A Coulomb centre in an anisotropic trap

(a) A particle in three dimensions has H = p₁² + p₂² + p₃² − 2/r + 4x² + y²/4, with ħ = 1 and momenta p₁, p₂, p₃ along x, y, z. Enclose its lowest energy E₀.
(b) As in (a), with H = p₁² + p₂² + p₃² − 2/r + 4x² + y²/4 + z².
(c) As in (a), with H = p₁² + p₂² + p₃² − 2/r + 4x² + y²/4 + 4z².

Bounds are rounded outwards (lower ones down, upper ones up). Gaps and percentages come from the rounded numbers as printed.

(a) Split the coefficient of pᵢ² as sᵢ² + tᵢ². Expanding Σ‖(sᵢ∂ᵢ + κxᵢ/r)ψ‖² ≥ 0 gives Σsᵢ²pᵢ² ≥ (κ/r)Σsᵢ(1 − xᵢ²/r²) − κ², and the last sum is at least that of the two smallest sᵢ, so κ can be set to cancel the Coulomb term. The rest of each kinetic term goes to the trap, as t²p² + w²x² ≥ tw.

All of the kinetic energy: s = (1, 1, 1) needs κ = 2/(1 + 1) = 1, so E₀ ≥ −1.

One share for all axes: s = (4/5, 4/5, 4/5) leaves t = (3/5, 3/5, 3/5), and needs κ = 2/(4/5 + 4/5) = 5/4, so E₀ ≥ −25/16 + 6/5 + 3/10 = −1/16 > −0.07.

A share for each axis: s = (3/5, 24/25, 1) leaves t = (4/5, 7/25, 0), and needs κ = 2/(3/5 + 24/25) = 50/39, so E₀ ≥ −2500/1521 + 8/5 + 7/50 = 7327/76050 > 0.09.

A radial state sees the averages over the axes, (−∇² + V) with V = 17r²/12 − 2/r; call the bracket's lowest level ε. Take ψ = (1 + 2r)φ with φ = e^(−5r/2), so that ψ′/φ = −5r − 1/2. Averaging over the normalized φ², ⟨rⁿ⁺¹⟩/⟨rⁿ⟩ = (n + 3)/5, so ⟨1/r⟩ = 5/2, ⟨r⟩ = 3/5, ⟨r²⟩ = 12/25, ⟨r³⟩ = 12/25 and ⟨r⁴⟩ = 72/125. Then
  norm = ⟨4r² + 4r + 1⟩ = 48/25 + 12/5 + 1 = 133/25
  kinetic = ⟨25r² + 5r + 1/4⟩ = 12 + 3 + 1/4 = 61/4
  potential = ⟨17r⁴/3 + 17r³/3 + 17r²/12 − 8r − 8 − 2/r⟩ = 408/125 + 68/25 + 17/25 − 24/5 − 8 − 5 = −1392/125
and ε ≤ (61/4 − 1392/125)/(133/25) = 2057/2660 < 0.78. Hence E₀ ≤ ε ≤ 2057/2660 < 0.78.

So 0.09 ≤ E₀ ≤ 0.78, a gap of 29% of the kinetic energy (2.40). Numerically (uncertified) E₀ ≈ 0.434. On the same scale the lower bounds −1.00, −0.07 and 0.09 miss it by 60%, 21% and 14%, and the upper by 14%.

(b) All of the kinetic energy: s = (1, 1, 1) needs κ = 2/(1 + 1) = 1, so E₀ ≥ −1.

One share for all axes: s = (4/5, 4/5, 4/5) leaves t = (3/5, 3/5, 3/5), and needs κ = 2/(4/5 + 4/5) = 5/4, so E₀ ≥ −25/16 + 6/5 + 3/10 + 3/5 = 43/80 > 0.53.

A radial state sees the averages over the axes, (−∇² + V) with V = 7r²/4 − 2/r; call the bracket's lowest level ε. Take ψ = (1 + 8r/3)φ with φ = e^(−8r/3), so that ψ′/φ = −64r/9. Averaging over the normalized φ², ⟨rⁿ⁺¹⟩/⟨rⁿ⟩ = 3(n + 3)/16, so ⟨1/r⟩ = 8/3, ⟨r⟩ = 9/16, ⟨r²⟩ = 27/64, ⟨r³⟩ = 405/1024 and ⟨r⁴⟩ = 3645/8192. Then
  norm = ⟨64r²/9 + 16r/3 + 1⟩ = 3 + 3 + 1 = 7
  kinetic = ⟨4096r²/81⟩ = 64/3
  potential = ⟨112r⁴/9 + 28r³/3 + 7r²/4 − 128r/9 − 32/3 − 2/r⟩ = 2835/512 + 945/256 + 189/256 − 8 − 32/3 − 16/3 = −7185/512
and ε ≤ (64/3 − 7185/512)/7 = 11213/10752 < 1.05. Hence E₀ ≤ ε ≤ 11213/10752 < 1.05.

So 0.53 ≤ E₀ ≤ 1.05, a gap of 18% of the kinetic energy (2.83). Numerically (uncertified) E₀ ≈ 0.827. On the same scale the lower bounds −1.00 and 0.53 miss it by 65% and 10%, and the upper by 7.9%.

(c) All of the kinetic energy: s = (1, 1, 1) needs κ = 2/(1 + 1) = 1, so E₀ ≥ −1.

One share for all axes: s = (4/5, 4/5, 4/5) leaves t = (3/5, 3/5, 3/5), and needs κ = 2/(4/5 + 4/5) = 5/4, so E₀ ≥ −25/16 + 6/5 + 3/10 + 6/5 = 91/80 > 1.13.

A radial state sees the averages over the axes, (−∇² + V) with V = 11r²/4 − 2/r; call the bracket's lowest level ε. The state ψ = e^(−a²r²/2) has ⟨rⁿ⁺²⟩/⟨rⁿ⟩ = (n + 3)/(2a²) and ⟨r⟩ = 2/(√π·a), and kinetic energy 3a²/2. So ⟨−∇² + V⟩ = 3a²/2 + 33/(8a²) − 4a/√π, which has a minimum near a = 1.53, and a = 3/2 gives ε ≤ 27/8 + 11/6 − 6/√π = 125/24 − 6/√π < 1.83. Hence E₀ ≤ ε ≤ 125/24 − 6/√π < 1.83.

So 1.13 ≤ E₀ ≤ 1.83, a gap of 21% of the kinetic energy (3.41). Numerically (uncertified) E₀ ≈ 1.541. On the same scale the lower bounds −1.00 and 1.13 miss it by 75% and 12%, and the upper by 8.5%.